Barta and Temple with polynomials for a Coulomb-plus-quadratic potential in a ball

(a) A particle in the unit ball, with ψ = 0 on the boundary, has H = −∇² + V with V = −3/r − 12r² (ħ²/2m = 1). E₀ is its lowest energy with angular momentum ℓ = 1. Enclose E₀.
(b) As in (a), with V = −3/r − 20r².

Bounds are rounded outwards (lower ones down, upper ones up), the second level without V is rounded down, and energy variances are rounded up. Gaps and percentages come from the rounded numbers as printed.

(a) Writing ψ = rYf(r), with Y a spherical harmonic, makes f a radial function in 5 dimensions, with ∇²f = f″ + 4f′/r and weight r⁴.

If f > 0 inside, Barta's inequality gives E₀ ≥ inf U, where U = Hf/f.

For f = (1 − r)(1 − r/2) = 1 − 3r/2 + r²/2, Hf = 3/r − 1/2 − 3r/2 − 12r² + 18r³ − 6r⁴, and
  r(2 − r)(1 − r)(U − 8) = 6 − 17r + 21r² − 32r³ + 36r⁴ − 12r⁵ = (289/24)(r − 12/17)² + r²(r − 2/3)²(20 − 12r) + 5r²/72 ≥ 0
so E₀ ≥ 8.

For f = (1 − r)(1 + r/4 − 11r²/16) = 1 − 3r/4 − 15r²/16 + 11r³/16, Hf = 93/8 − 153r/16 − 225r²/16 + 9r³ + 45r⁴/4 − 33r⁵/4, and
  (16 + 4r − 11r²)(U − 29/3) = 94/3 − 17r/3 − 257r²/3 − 48r³ + 132r⁴ = 132(r² − 2r/11 − 5/12)² + (659/33)(r − 847/1318)² + 335/1977 ≥ 0
so E₀ ≥ 29/3 > 9.66.

Without V the second level of this sector is j² > 59, with j the second zero of the Bessel function of order 3/2. As for hydrogen, −(1/8)∇² − 3/r ≥ −(3/4)²/(1/8) = −9/2, which leaves 7/8 of the kinetic energy. As
  V + 3/r + 12 = 12 − 12r² = 12(1 − r²) ≥ 0
H's second level is E₁ ≥ 413/8 − 9/2 − 12 > 35 = ρ. If E₁ ≥ ρ, then (H − E₀)(H − ρ) ≥ 0, so a state of mean energy η < ρ and variance σ² gives Temple's bounds η − σ²/(ρ − η) ≤ E₀ ≤ η.

For f = 1 − 3r/2 + r²/2, (H − 10)f = 3/r − 21/2 + 27r/2 − 17r² + 18r³ − 6r⁴. Averaging over the normalized measure, ⟨rⁿ⟩ = 5/(n + 5). Then
  ‖f‖² = ⟨1 − 3r + 13r²/4 − 3r³/2 + r⁴/4⟩ = 1 − 5/2 + 65/28 − 15/16 + 5/36 = 23/1008
  (f, (H − 10)f) = ⟨3/r − 15 + 123r/4 − 85r²/2 + 201r³/4 − 83r⁴/2 + 18r⁵ − 3r⁶⟩ = 15/4 − 15 + 205/8 − 425/14 + 1005/32 − 415/18 + 9 − 15/11 = 109/22176
  ‖(H − 10)f‖² = ⟨9/r² − 63/r + 765/4 − 771r/2 + 2589r²/4 − 873r³ + 901r⁴ − 774r⁵ + 528r⁶ − 216r⁷ + 36r⁸⟩ = 15 − 315/4 + 765/4 − 1285/4 + 12945/28 − 4365/8 + 4505/9 − 387 + 240 − 90 + 180/13 = 2281/6552
so η = 10 + (109/22176)/(23/1008) = 5169/506 and σ² = (2281/6552)/(23/1008) − (109/506)² < 15.3. Thus E₀ ≥ 5169/506 − 15.3/(35 − 5169/506) > 9.59.

So 9.66 ≤ E₀ ≤ 10.22, a gap of 2.8% of the kinetic energy (20.2). Numerically (uncertified) E₀ ≈ 10.125. On the same scale the lower bounds 8.00, 9.66 and 9.59 miss it by 11%, 2.3% and 2.6%, and the upper by 0.47%.

(b) For f = (1 − r)(1 − r/4) = 1 − 5r/4 + r²/4, Hf = 2/r + 5/4 − 3r/4 − 20r² + 25r³ − 5r⁴, and
  r(4 − r)(1 − r)(U − 13/3) = 8 − 37r/3 + 56r²/3 − 253r³/3 + 100r⁴ − 20r⁵ = r(r − 7/10)²[r(72 − 20r) + 394/15] + (504/25)(r − 5/8)² + (1/8 − r/250) ≥ 0
so E₀ ≥ 13/3 > 4.33.

For f = (1 − r)(1 + r/6 − r²/3) = 1 − 5r/6 − r²/2 + r³/3, Hf = 1/(3r) + 15/2 − 9r/2 − 21r² + 50r³/3 + 10r⁴ − 20r⁵/3, and
  r(2 − r)(1 − r)(3 + 2r)(U − 31/6) = 2 + 14r − 7r²/6 − 221r³/2 + 269r⁴/3 + 60r⁵ − 40r⁶ = (r − 2/3)²[r²(1 − r)(100/3 + 40r) + 83r² + 2249r/54 + 107/162] + 2(r − 49/54)² + 29/486 ≥ 0
so E₀ ≥ 31/6 > 5.16.

As for hydrogen, −(1/8)∇² − 3/r ≥ −(3/4)²/(1/8) = −9/2, which leaves 7/8 of the kinetic energy. As
  V + 3/r + 20 = 20 − 20r² = 20(1 − r²) ≥ 0
H's second level is E₁ ≥ 413/8 − 9/2 − 20 > 27 = ρ.

For f = 1 − 3r/2 + r²/2, (H − 7)f = 3/r − 15/2 + 9r − 47r²/2 + 30r³ − 10r⁴. Averaging over the normalized measure, ⟨rⁿ⟩ = 5/(n + 5). Then
  ‖f‖² = ⟨1 − 3r + 13r²/4 − 3r³/2 + r⁴/4⟩ = 1 − 5/2 + 65/28 − 15/16 + 5/36 = 23/1008
  (f, (H − 7)f) = ⟨3/r − 12 + 87r/4 − 163r²/4 + 279r³/4 − 267r⁴/4 + 30r⁵ − 5r⁶⟩ = 15/4 − 12 + 145/8 − 815/28 + 1395/32 − 445/12 + 15 − 25/11 = 41/7392
  ‖(H − 7)f‖² = ⟨9/r² − 45/r + 441/4 − 276r + 1227r²/2 − 933r³ + 4969r⁴/4 − 1590r⁵ + 1370r⁶ − 600r⁷ + 100r⁸⟩ = 15 − 225/4 + 441/4 − 230 + 6135/14 − 4665/8 + 24845/36 − 795 + 6850/11 − 250 + 500/13 = 30053/72072
so η = 7 + (41/7392)/(23/1008) = 3665/506 and σ² = (30053/72072)/(23/1008) − (123/506)² < 18.3. Thus E₀ ≥ 3665/506 − 18.3/(27 − 3665/506) > 6.31.

So 6.31 ≤ E₀ ≤ 7.25, a gap of 4.6% of the kinetic energy (20.3). Numerically (uncertified) E₀ ≈ 7.044. On the same scale the lower bounds 4.33, 5.16 and 6.31 miss it by 13%, 9.3% and 3.6%, and the upper by 1.0%.